The scattering parameter of the potential 1/(r(1 + r²)²) in four dimensions, ℓ = 0, bounded by its Born series

In the continuum in four dimensions, H = −∇² + g v(r) (ħ = 1, mass ½), with v(r) = 1/(r(1 + r²)²). At zero energy and ℓ = 0 the radial function R approaches 1 − a/r². How tightly do N Born terms confine a at g = −5.2 and g = 60, and what changes with v divided by 1 + r²?

Bounds are rounded outwards (lower ones down, upper ones up), as is the limit on the eigenvalues x, but coefficients in formulas go to the nearest. Percentages, except shares of μ, come from the printed numbers.

In the Born series a = m₀g − m₁g² + m₂g³ − …, each order inserts v and the zero-energy Green function 1/(2 max(r, s)²) once more. Piecewise Taylor polynomials enclose these nested integrals in 2.6 s:

m₀ = ∫ r³ v dr/2 = π/8 ≈ 0.3926991
m₁ ≈ 0.02921257, m₂ ≈ 0.004357315, m₃ ≈ 0.0007273285, m₄ ≈ 0.0001253239, m₅ ≈ 0.00002182225, m₆ ≈ 3.814002×10⁻⁶

These are moments of a positive measure μ on the eigenvalues x of the Birman–Schwinger kernel K = √v (−∇²)⁻¹ √v, and a = ∫ g dμ/(1 + gx). Here Tr K = π/8 ≈ 0.39270 and Tr K³ ≈ 0.0057268, which exceeds each x³, so 0 < x < 1/5.5. For g > −5.5, Jensen's inequality for dμ shows that 0.392699g/(1 + 0.0743892g) is below a for repulsion and above it for attraction. For x dμ it gives a ≤ 0.392699g − 0.0292126g²/(1 + 0.149159g). For (1 − 5.5x)dμ, whose mean is (m₁ − 5.5m₂)/(m₀ − 5.5m₁) ≈ 0.0226149, it gives a ≥ 0.264990g/(1 + 0.0226149g) + 0.127709g/(1 + 2g/11). With m₀m₂ − m₁² ≈ 0.00085774, m₀m₃ − m₁m₂ ≈ 0.00015833 and m₁m₃ − m₂² ≈ 2.2609×10⁻⁶, the two-point Gauss rule sharpens the first formula to (0.392699g + 0.0432770g²)/(1 + 0.184593g + 0.00263593g²). Decimals are shown rounded, while these formulas, the Born sums and the bounds use unrounded ones. The tables use such rules for N moments, fixing nodes at the ends of the range as needed (Radau, Lobatto), and gaps are relative to a as found by direct integration.

At g = −5.2 the sector has no bound state, since 5.2 < 5.5:
N | Born sum | lower | upper | gap
1 | −2.042 | −37.5 | −2.04 | 382%
2 | −2.832 | −16.53 | −3.33 | 142%
3 | −3.445 | −13.74 | −5.56 | 88%
4 | −3.976 | −12.72 | −7.82 | 53%
5 | −4.453 | −12.02 | −9.01 | 32%
6 | −4.884 | −10.81 | −9.244 | 17%
7 | −5.276 | −9.65 | −9.2732 | 4.1%
Direct integration (uncertified) gives −9.2758, so the four-term sum misses by 57% and the Gauss rule by 16%.

At g = 60 the series diverges, its radius being below m₀/m₁ ≈ 13.44:
N | Born sum | lower | upper | gap
1 | 23.56 | 1.97 | 23.6 | 217%
2 | −81.60 | 4.31 | 14.74 | 105%
3 | 859.6 | 7.38 | 13.00 | 56%
4 | −8567 | 8.31 | 11.33 | 30%
5 | 88890 | 8.89 | 10.55 | 17%
6 | −929300 | 9.68 | 10.41 | 7.3%
7 | 9748000 | 9.74 | 10.038 | 3.0%
Direct integration (uncertified) gives 9.958, so the lower bound has 55% of the slack at N = 4.

With v divided by 1 + r²:
m₀ = ∫ r³ v dr/2 = π/32 ≈ 0.09817477
m₁ ≈ 0.008081523, m₂ ≈ 0.0009781944, m₃ ≈ 0.0001281008
Now Tr K = 3π/32 ≈ 0.29452 and Tr K² ≈ 0.022092, so 0 < x < 1/6.7. For g > −6.7, 0.0573635g/(1 + 0.0346961g) + 0.0408112g/(1 + 10g/67) ≤ a ≤ 0.0981748g − 0.00808152g²/(1 + 0.121041g). At g = −5.2 that is −1.32 ≤ a ≤ −1.100, around the integrated −1.181, a gap of 19% instead of 88%. The Gauss rule (0.0981748g + 0.00684446g²)/(1 + 0.152035g + 0.00255135g²) gives a ≤ −1.168. Numerically, the largest x is 1/7.376 instead of 1/5.709, and its share of μ 51% instead of 34%.